The low levels of He₃H₂⁷⁺ as a piece of the square lattice

Nuclei 1–5, of charges 2, 1, 2, 1, 2, are fixed in the xy plane at (0,0), (0,1), (1,1), (1,2) and (2,2), in units of 2. An electron in ℝ³, at distances r₁, …, r₅ from them, has H = −½Δ − 2/r₁ − 1/r₂ − 2/r₃ − 1/r₄ − 2/r₅ in atomic units. Which levels lie below −2.88, and in what order?

Bounds are rounded outwards (lower ones down, upper ones up). Gaps come from the printed bounds.

The point group C₂v makes the sites within {1,5} and {2,4} equivalent. Its 4 symmetry sectors are named here by a function that belongs to each, about the centroid, (s) being the invariant one. The second level of (s) is called 2(s). One s orbital on each of the 5 sites spans 3×(s) and 2×(x+y), and the 15 p orbitals span 5×(s), 3×(z), 5×(x+y) and 2×(z(x+y)).

The table gives the distances Rᵢⱼ and, from their unrounded values, the potential of the other charges Zⱼ and ⟨H⟩ (rounded up) in each nucleus's own 1s orbital.
site | to 1 | to 2 | to 3 | to 4 | to 5 | Σ Zⱼ/Rᵢⱼ | 1s energy
1 | 0 | 2 | 2.83 | 4.47 | 5.66 | 1.78 | −3.78
2 | 2 | 0 | 2 | 2.83 | 4.47 | 2.80 | −3.18
3 | 2.83 | 2 | 0 | 2 | 2.83 | 2.41 | −4.41

By Birman–Schwinger, the levels below −(2.4)²/2 are as many as the eigenvalues above 2.4 of Σ ZᵢPᵢₙ/n, where Zᵢ is site i's charge and Pᵢₙ projects on its shell n of Sturmians (hydrogen orbitals with exponent 2.4) in the inner product of −½Δ + 2.88. Past shell N, replacing 1/n by 0 can only lower that count, and by 1/(N+1) only raise it. The larger count is finite once 8/(N+1) < 2.4, from N = 3 on. Interval arithmetic gives these numbers of levels in each sector, and of states in all:
N | (s) | (x+y) | others | states | time
2 | ≥0 | ≥0 | ≥0 | ≥0 | 10 ms
3 | 1–8 | 0–6 | 0–3 | 1–17 | 30 ms
4 | 1–4 | 1–2 | 0 | 2–6 | 50 ms
6 | 2–3 | 1–2 | 0 | 3–5 | 0.1 s
8 | 3 | 1–2 | 0 | 4–5 | 0.3 s
12 | 3 | 2 | 0 | 5 | 3.4 s
So exactly 5 states, not counting spin, lie below −2.88.

Moving the exponent from 2.4 until a count changes encloses each level E.
level | N=4 (0.2 s) | N=8 (0.8 s) | N=12 (5.7 s) | functions | last gap/(−E)
1(s) | [−5.26, −3.47] | [−4.54, −4.32] | [−4.473, −4.402] | 931 | 2%
2(s) | [−5.18, −2.77] | [−4.07, −3.46] | [−3.9, −3.7] | 931 | 5%
3(s) | [−3.59, −2.28] | [−3.13, −2.94] | [−3.083, −3.035] | 931 | 2%
1(x+y) | [−5.19, −2.92] | [−4.09, −3.56] | [−3.93, −3.75] | 889 | 5%
2(x+y) | [−3.53, −2.08] | [−3.11, −2.79] | [−3.045, −2.968] | 889 | 3%
Of 6 pairs of levels in different sectors, these columns order 0, 4 and 4. N = 12 proves 1(s) < (1(x+y), 2(s), overlapping) < (3(s), 2(x+y), overlapping).

The counts are also what Lehmann's method needs. If (H−λ)(H+2.88) is negative on the span of m independent trial functions of a sector, the top m of its counted levels lie above λ. With Ritz's upper bounds, even-tempered s, p, d and f Gaussians of that symmetry give
1(s) in [−4.444063, −4.443976], 2(s) in [−3.81587, −3.81576] and 3(s) in [−3.06484, −3.06435] (289 functions, 18 s);
1(x+y) in [−3.85405, −3.85392] and 2(x+y) in [−3.01782, −3.01715] (246 functions, 14 s).
Taking the better of each pair of bounds, 1(s) < 1(x+y) < 2(s) < 3(s) < 2(x+y).

The first excitation, to 1(x+y), costs between 0.589 and 0.591.

With all lengths times 0.5, N = 12 gives 1(s) in [−6.97, −6.95], 1(x+y) in [−5.778, −5.738], 2(s) in [−5.002, −4.935], 3(s) in [−4.341, −4.329] and 2(x+y) in [−3.523, −3.485]. So these levels have the same order at both sizes.